Entropy of the four-colouring problem on the kagome lattice

The infinite kagome lattice has sites A, B and C in each cell (x,y). The bonds are A–B, A–B(−1,0), A–C, A–C(0,−1), B–C, B–C(1,−1) and their translates, where a bare letter means cell 0. Each site has one of the colours a, b, c, d, and δᵢⱼ is 1 for equal colours and 0 otherwise. The Boltzmann weight has a factor (1 − δᵢⱼ) for each bond. Z sums these weights on a box of N sites with free boundaries. Bound p = lim (ln Z)/N, the entropy per site.

Bounds are rounded outwards (lower ones down, upper ones up). Gaps and percentages come from the printed numbers.

Give the states a, b, c, d independent probabilities (1/2, 1/2, 0, 0) on A; (0, 0, 1, 0) on B; (0, 0, 0, 1) on C, which breaks no exclusion. No state has an entropy above p, so p ≥ 0.2310.

Order the sites by y, then x, then letter, and write the weight as a product of one factor W per site, which depends on that site and on a few earlier ones, its shield. Summing over the last site turns its W into a number R(shield), and so on backwards, so each site multiplies Z by between min R and max R. Moving a positive factor from some sites in one W to their translates in another leaves p unchanged, and can make R more even. Each site is numbered 0, and its shield 1, 2, … is the first k of its list.
A: B(−1,0), C(0,−1), C(1,−1), C(−1,0), C(2,−1), C(−2,0), C(3,−1)
B: A, C(1,−1), C(2,−1), C(−1,0), C(3,−1), C(−2,0), C(4,−1)
C: B, A, C(−1,0), C(2,−1), C(−2,0), C(1,−1), C(3,−1)
Shield states are listed up to permuting the colours. States that break an exclusion within the shield cannot occur, and are left out.

With nothing moved, only the sites that interact with site 0 matter.
A: With the exclusion already obeyed on 1–2, W = (1 − δ₀₁)(1 − δ₀₂), and R = 2 always.
B: W = (1 − δ₀₁)(1 − δ₀₂), so R(aa) = 3, R(ab) = 2.
C: With the exclusion already obeyed on 1–2, W = (1 − δ₀₁)(1 − δ₀₂), and R = 2 always.
Hence 2 × 2 × 2 ≤ e^(3p) ≤ 2 × 3 × 2, and 0.693 ≤ p ≤ 0.829.

At k = 3, move factors from 1,3 of A to 0,3 of B; 2,3 of A to 3,0 of C; 1,2 of B to 0,3 of A and 2,3 of B to 3,0 of C.
A: With the exclusion already obeyed on 1–2, W = (1 − δ₀₁)(1 − δ₀₂) · (6/5)^(δ₁₃ + δ₂₃) · (17/12)^δ₀₃, so R(aba) = R(abb) = 2×6/5 = 12/5, R(abc) = 17/12 + 1 = 29/12.
B: W = (1 − δ₀₁)(1 − δ₀₂) · (5/6)^δ₀₃ · (12/17)^δ₁₂ · (11/12)^δ₂₃, so R(aaa) = 3×11/17 = 33/17, R(aab) = R(aba) = 10/17 + 2×12/17 = 2, R(abb) = R(abc) = 2×11/12 = 11/6.
C: With the exclusion already obeyed on 1–2, W = (1 − δ₀₁)(1 − δ₀₂) · (5/6)^δ₀₃ · (12/11)^δ₀₃, so R(aba) = R(abb) = 2, R(abc) = 10/11 + 1 = 21/11.
Hence 12/5 × 11/6 × 21/11 ≤ e^(3p) ≤ 29/12 × 2 × 2, and 0.709 ≤ p ≤ 0.757.

Next, arbitrary moved factors are optimized for each side separately, the lower one by a local search. The upper bound is then the Markov entropy decomposition, which replaces the entropy per site by that of a site given its shield. Gaps are relative to Δ ≈ 0.734, the midpoint of the best bounds.
k | shield states | p ≥ | p ≤ | gap/Δ | time
2 | 4 | 0.693 | 0.829 | 19% | 0.2 s
3 | 11 | 0.713 | 0.756 | 5.9% | 0.3 s
4 | 32 | 0.720 | 0.749 | 4.0% | 0.4 s
5 | 113 | 0.724 | 0.740 | 2.2% | 1 s
6 | 387 | 0.7316 | 0.7366 | 0.68% | 27 s
7 | 1,499 | 0.7328 | 0.7348 | 0.27% | 2 s

Adding C(−2,0) for A, C(−2,0) for B and C(1,−1) for C at k = 6 divides the gap by 3.2, while adding C(−1,0) for A, C(−1,0) for B and C(2,−1) for C at k = 4 removes 33% of it. The Bethe approximation, 0.8109, lies 10% of Δ above the best upper bound. At k = 6, the upper bound is 0.829 with nothing moved, no better with one-site factors, 0.7429 with pairs, 0.7370 with triples and 0.7366 with four-site factors, as with all factors.